Li₃Be¹²⁺ as an irregular cluster: a lower bound from the local energy of a combination of Slater functions

An electron moves around these fixed nuclei, with positions (x, y, z) in bohr:
  1: charge 4 at (0.05, 0.45, −0.01)
  2: charge 3 at (−0.12, −0.55, −0.01)
  3: charge 3 at (0.66, −0.31, 0.01)
  4: charge 3 at (−0.67, −0.19, 0.01)
E is the ground-state energy. In atomic units, without the constant repulsion between the nuclei, H = −∇²/2 + V, where V is the sum over the nuclei of −(charge)/(distance from the nucleus). Write Δ for ∇².
A variational calculation with many Gaussians gives E ≈ −18.42 (computed). The task is to prove a lower bound without a basis set.

Terms that are alike share a coefficient, and are written as sums:
  Σ is over all the nuclei
  Σ_A is over nucleus 1
  Σ_C is over nucleus 3
  Σ_D is over nucleus 4
  Σ_K is over the pair (2, 4), 0.66 apart
  Σ_L is over the pair (2, 3), 0.82 apart
  Σ_M is over the pair (1, 3), 0.97 apart
  Σ_N is over the pair (1, 4), 0.96 apart
  Σ_O is over the pair (1, 2), 1.0 apart
  Σ_T is over the triple (1, 2, 4)
Inside a sum, a, b and d are the electron's distances from the first, second and third nucleus. So |∇a| = 1 and Δa = 2/a, and c = ∇a·∇b is the cosine of the angle between the directions to the two nuclei. Also r² = x² + y² + z².

For a positive function P, which may have cusps but no kink across a surface, the local energy of φ = P is
  W = Hφ/φ = V − ΔP/(2P).
For any state ψ, integration by parts gives ⟨ψ|H − W|ψ⟩ = ∫|∇ψ − ψ∇φ/φ|²/2 ≥ 0, so E ≥ inf W (Barta's inequality). If P is a linear combination of fixed functions, W ≥ a given bound is one linear constraint on the coefficients for each point, so the best bound comes from linear programs, and needs no integrals. Only a few constraints are active. Adding a multiple of f to P changes W at the rate ((V − W)f − Δf/2)/P. The sum of these rates, weighted by the active constraints' Lagrange multipliers, is the rate at which the best bound starts to change, so it gives the coefficient's sign. The exception is an f that outgrows P far away, as a negative coefficient would then make P negative. Limits are for ε → 0⁺. Where W diverges, the constraint is that its leading coefficient is not negative, and the rates are those of that coefficient. The rates use the printed coefficients. Multipliers and optimized values are only computed. The multipliers add up to 1, apart from those where W diverges, and negligible ones are left out. “Proved” means that P > 0 and W ≥ the bound were verified for all configurations by interval arithmetic on boxes, with 1/r as a coordinate far away, and with each pole bounded through its coefficient. Proved bounds are rounded down, and the gaps and their percentages come from the bounds and E as printed.

Far away, W tends to −k²/2 if P falls off as exp(−kr), so the bound can only approach E if k ≤ √(−2E) ≈ 6.07. Start with equal orbitals on all the nuclei, P = Σ(exp(−5.7a)). At a nucleus, W has a pole with coefficient 5.7/P minus the charge. For one nucleus of each kind:
  nucleus 1: P ≈ 1.011, coefficient 1.638
  nucleus 2: P ≈ 1.036, coefficient 2.502
  nucleus 3: P ≈ 1.014, coefficient 2.621
  nucleus 4: P ≈ 1.028, coefficient 2.545
No pole is negative, and E ≥ −28.3 is proved, which leaves a gap of 9.9 to the computed E. W is lowest at (−0.05, −0.05, 0), 0.50 from nucleus 2, which is constraint (1).

Each new term comes from a scan of simple ones, with exponents and constants sized from the variational calculation. Every candidate in turn is added, with all the coefficients roughly optimized, and is set aside if that fails or makes them very large. One of the rest is picked by how close its bound comes to the computed E, with a penalty for a long formula. The other candidates shown are sampled afterwards, favouring those that gain, but leaving out any that beat it or nearly tie. Pairs of the candidates shown are tried too, though some may be skipped. A pair is kept only if it looks clearly better than those tried that include the term picked and have no tiny coefficient. The search also tries dropping a term that it added earlier. These tries are reported only when they are adopted.

Round 1. About 190 candidates are tried for a term βf, including these:
  f = Σ_O((a + b) exp(−2.85a − 2.85b)), Δf = Σ_O((2/a − 5.7(a + b)/a + 2/b − 5.7(a + b)/b − 11.4(1 + c) + 16.245(1 + c)(a + b)) exp(−2.85a − 2.85b)). It outgrows P far away, so β ≥ 0.
  f = Σ_L(ab exp(−7.5a − 7.5b)), Δf = Σ_L((2a/b + 2b/a − 15a(2 + c) − 15b(2 + c) + 2c + 112.5ab(1 + c)) exp(−7.5a − 7.5b)).
  f = Σ_C(a exp(−5.7a)), Δf = Σ_C((2/a − 22.8 + 32.49a) exp(−5.7a)). It outgrows P far away, so β ≥ 0.
  f = Σ_A(exp(−5.7a)), Δf = Σ_A((32.49 − 11.4/a) exp(−5.7a)).
  f = Σ_L(ab exp(−5a − 5b)), Δf = Σ_L((2a/b + 2b/a − 10a(2 + c) − 10b(2 + c) + 2c + 50ab(1 + c)) exp(−5a − 5b)).
With all the coefficients optimized again:
  f | rate at (1) | best β | bound
  Σ_O((a + b) exp(−2.85a − 2.85b)) | 4.9 | 11 | −22.7
  Σ_L(ab exp(−7.5a − 7.5b)) | −0.0027 | −45 | −28.1
  Σ_C(a exp(−5.7a)) | 0.19 | 2.7 | −28.0
  Σ_A(exp(−5.7a)) | 0.24 | no gain (meaning under about 1% of what is left to gain)
  Σ_L(ab exp(−5a − 5b)) | 0.027 | 39 | −28.0
Keep Σ_O((a + b) exp(−2.85a − 2.85b)), so that P = Σ(exp(−5.7a)) + β Σ_O((a + b) exp(−2.85a − 2.85b)).
With β = 10, E ≥ −22.8 is proved, which leaves a gap of 4.4.
At the optimum, the active constraint is:
  (1) (−0.46, −0.33, 0), 0.25 from nucleus 4: multiplier 1

Round 2. About 190 candidates are tried for a term γf, including these:
  f = Σ_K((a − b) exp(−5.7a)), Δf = Σ_K((2/a − 11.4(a − b)/a − 2/b + 11.4(c − 1) + 32.49(a − b)) exp(−5.7a)).
  f = Σ_A(a² exp(−10a)), Δf = Σ_A((6 − 60a + 100a²) exp(−10a)).
  f = Σ_K((b − a) exp(−5.7b)), Δf = Σ_K((−2/a + 2/b − 11.4(b − a)/b + 11.4(c − 1) + 32.49(b − a)) exp(−5.7b)).
  f = exp(−10√(0.5 + r²)), Δf = (100r²/(0.5 + r²) + 10r²/((0.5 + r²)√(0.5 + r²)) − 30/√(0.5 + r²)) exp(−10√(0.5 + r²)).
With all the coefficients optimized again:
  f | rate at (1) | best γ | bound
  Σ_K((a − b) exp(−5.7a)) | 1.9 | 0.74 | −21.5
  Σ_A(a² exp(−10a)) | −0.0030 | no gain
  Σ_K((b − a) exp(−5.7b)) | 3.5 | 0.35 | −21.6
  exp(−10√(0.5 + r²)) | −0.0016 | −250 | −22.3
Keep Σ_K((a − b) exp(−5.7a)), so that P = Σ(exp(−5.7a)) + β Σ_O((a + b) exp(−2.85a − 2.85b)) + γ Σ_K((a − b) exp(−5.7a)).
With γ = 0.7 and β = 8, E ≥ −21.6 is proved, which leaves a gap of 3.2.

Round 3. About 190 candidates are tried for a term δf, including these:
  f = z² exp(−5.7√(0.5 + r²))/(0.5 + r²), Δf = (2/(0.5 + r²) − 39.9z²/((0.5 + r²)√(0.5 + r²)) − 14z²/(0.5 + r²)² + 32.49r²z²/(0.5 + r²)² + 28.5r²z²/((0.5 + r²)²√(0.5 + r²)) + 8r²z²/(0.5 + r²)³) exp(−5.7√(0.5 + r²)).
  f = x² exp(−5.7√(0.2 + r²))/(0.2 + r²), Δf = (2/(0.2 + r²) − 39.9x²/((0.2 + r²)√(0.2 + r²)) − 14x²/(0.2 + r²)² + 32.49r²x²/(0.2 + r²)² + 28.5r²x²/((0.2 + r²)²√(0.2 + r²)) + 8r²x²/(0.2 + r²)³) exp(−5.7√(0.2 + r²)).
  f = Σ_M(b exp(−5.7a)), Δf = Σ_M((2/b − 11.4b/a + 32.49b − 11.4c) exp(−5.7a)).
  f = x² exp(−5.7√(0.5 + r²))/(0.5 + r²), Δf = (2/(0.5 + r²) − 39.9x²/((0.5 + r²)√(0.5 + r²)) − 14x²/(0.5 + r²)² + 32.49r²x²/(0.5 + r²)² + 28.5r²x²/((0.5 + r²)²√(0.5 + r²)) + 8r²x²/(0.5 + r²)³) exp(−5.7√(0.5 + r²)).
  f = Σ_L((a + b)² exp(−2.85a − 2.85b)), Δf = Σ_L((4(a + b)/a − 5.7(a + b)²/a + 4(a + b)/b − 5.7(a + b)²/b + 4(1 + c) − 22.8(1 + c)(a + b) + 16.245(1 + c)(a + b)²) exp(−2.85a − 2.85b)). It outgrows P far away, so δ ≥ 0.
With all the coefficients optimized again:
  f | best δ | bound
  z² exp(−5.7√(0.5 + r²))/(0.5 + r²) | −20 | −21.2
  x² exp(−5.7√(0.2 + r²))/(0.2 + r²) | 6.3 | −21.2
  Σ_M(b exp(−5.7a)) | −0.31 | −21.4
  x² exp(−5.7√(0.5 + r²))/(0.5 + r²) | 45 | −20.9
  Σ_L((a + b)² exp(−2.85a − 2.85b)) | no gain
Keep x² exp(−5.7√(0.5 + r²))/(0.5 + r²), so that P = Σ(exp(−5.7a)) + β Σ_O((a + b) exp(−2.85a − 2.85b)) + γ Σ_K((a − b) exp(−5.7a)) + δx² exp(−5.7√(0.5 + r²))/(0.5 + r²).
With δ = 45, γ = 0.7 and β = 9.6, E ≥ −21 is proved, which leaves a gap of 2.6.
At the optimum, the active constraints are:
  (1) (0.35, −0.54, 0.01), 0.39 from nucleus 3: multiplier 0.58
  (2) (0.02, 0.3, −0.01), 0.15 from nucleus 1: multiplier 0.25
  (3) (−0.49, −0.33, 0.01), 0.23 from nucleus 4: multiplier 0.16
  (4) (−0.07, −0.58, −0.01), 0.058 from nucleus 2: multiplier 0.01

Round 4. So far k = 5.7. Try other values in P = Σ(exp(−ka)) + β Σ_O((a + b) exp(−0.5ka − 0.5kb)) + γ Σ_K((a − b) exp(−ka)) + δx² exp(−k√(0.5 + r²))/(0.5 + r²), optimizing the coefficients for each:
  k = 4.3: −22.66
  k = 4.8: −21.20
  k = 5.2: −20.94
  k = 5.7: −20.92
  k = 6: −21.15
So k stays at 5.7.

Round 5. About 180 candidates are tried for a term ηf, including these:
  f = Σ_T((a + b + d) exp(−1.9a − 1.9b − 1.9d)).
  f = Σ_L(exp(−5a − 5b)), Δf = Σ_L((−10/a − 10/b + 50 + 50c) exp(−5a − 5b)).
  f = Σ_L(exp(−2.85a − 2.85b)/(a + b)), Δf = Σ_L((−5.7/(a(a + b)) − 5.7/(b(a + b)) + 16.245(1 + c)/(a + b) − 2/(a(a + b)²) − 2/(b(a + b)²) + 11.4(1 + c)/(a + b)² + 4(1 + c)/(a + b)³) exp(−2.85a − 2.85b)).
  f = x² exp(−10√(0.2 + r²)), Δf = (2 + 100r²x²/(0.2 + r²) + 10r²x²/((0.2 + r²)√(0.2 + r²)) − 70x²/√(0.2 + r²)) exp(−10√(0.2 + r²)).
  f = Σ_D(a exp(−5.7a)), Δf = Σ_D((2/a − 22.8 + 32.49a) exp(−5.7a)).
  f = Σ_N((a − b) exp(−5.7a)), Δf = Σ_N((2/a − 11.4(a − b)/a − 2/b + 11.4(c − 1) + 32.49(a − b)) exp(−5.7a)).
  f = Σ_L(exp(−2.85a − 5.7b)), Δf = Σ_L((−5.7/a − 11.4/b + 8.1225(5 + 4c)) exp(−2.85a − 5.7b)).
With all the coefficients optimized again:
  f | rates at (1), (2), (3), (4) | weighted sum | best η | bound
  Σ_T((a + b + d) exp(−1.9a − 1.9b − 1.9d)) | −0.040, −0.24, 0.32, −1.4 | −0.046 | no gain
  Σ_L(exp(−5a − 5b)) | 0.70, −0.0071, −0.019, 0.70 | 0.41 | 1.6 | −20.75
  Σ_L(exp(−2.85a − 2.85b)/(a + b)) | 4.3, −0.11, −0.18, 3.2 | 2.5 | 0.24 | −20.74
  x² exp(−10√(0.2 + r²)) | −0.00017, −0.0046, 0.00018, −0.00083 | −0.0012 | −230 | −20.70
  Σ_D(a exp(−5.7a)) | −0.039, −0.14, 0.74, −0.61 | 0.055 | no gain
  Σ_N((a − b) exp(−5.7a)) | 0.020, 0.34, −0.020, −0.041 | 0.093 | no gain
  Σ_L(exp(−2.85a − 5.7b)) | 1.1, −0.020, −0.017, 0.041 | 0.63 | 1.2 | −20.79
Some of their pairs, including the one that looked best, as ηf + ζg:
  f | g | best η, ζ | bound
  Σ_T((a + b + d) exp(−1.9a − 1.9b − 1.9d)) | Σ_L(exp(−2.85a − 2.85b)/(a + b)) | 1.8, 0.45 | −20.39
  Σ_L(exp(−2.85a − 2.85b)/(a + b)) | x² exp(−10√(0.2 + r²)) | 0.39, −160 | −20.58
  Σ_L(exp(−2.85a − 2.85b)/(a + b)) | Σ_D(a exp(−5.7a)) | 0.44, 1.6 | −20.29
  x² exp(−10√(0.2 + r²)) | Σ_D(a exp(−5.7a)) | −230, 0.13 | −20.69
Keep Σ_L(exp(−2.85a − 2.85b)/(a + b)) and Σ_D(a exp(−5.7a)), so that P = Σ(exp(−5.7a)) + β Σ_O((a + b) exp(−2.85a − 2.85b)) + γ Σ_K((a − b) exp(−5.7a)) + δx² exp(−5.7√(0.5 + r²))/(0.5 + r²) + η Σ_L(exp(−2.85a − 2.85b)/(a + b)) + ζ Σ_D(a exp(−5.7a)).
With ζ = 1.6, η = 0.4, δ = 10, γ = 0.69 and β = 8, E ≥ −20.33 is proved, which leaves a gap of 1.9.

In all, P = Σ(exp(−5.7a)) + 8 Σ_O((a + b) exp(−2.85a − 2.85b)) + 0.69 Σ_K((a − b) exp(−5.7a)) + 10x² exp(−5.7√(0.5 + r²))/(0.5 + r²) + 0.4 Σ_L(exp(−2.85a − 2.85b)/(a + b)) + 1.6 Σ_D(a exp(−5.7a))
gives E ≥ −20.33. The gap is 10% of the binding energy, −E.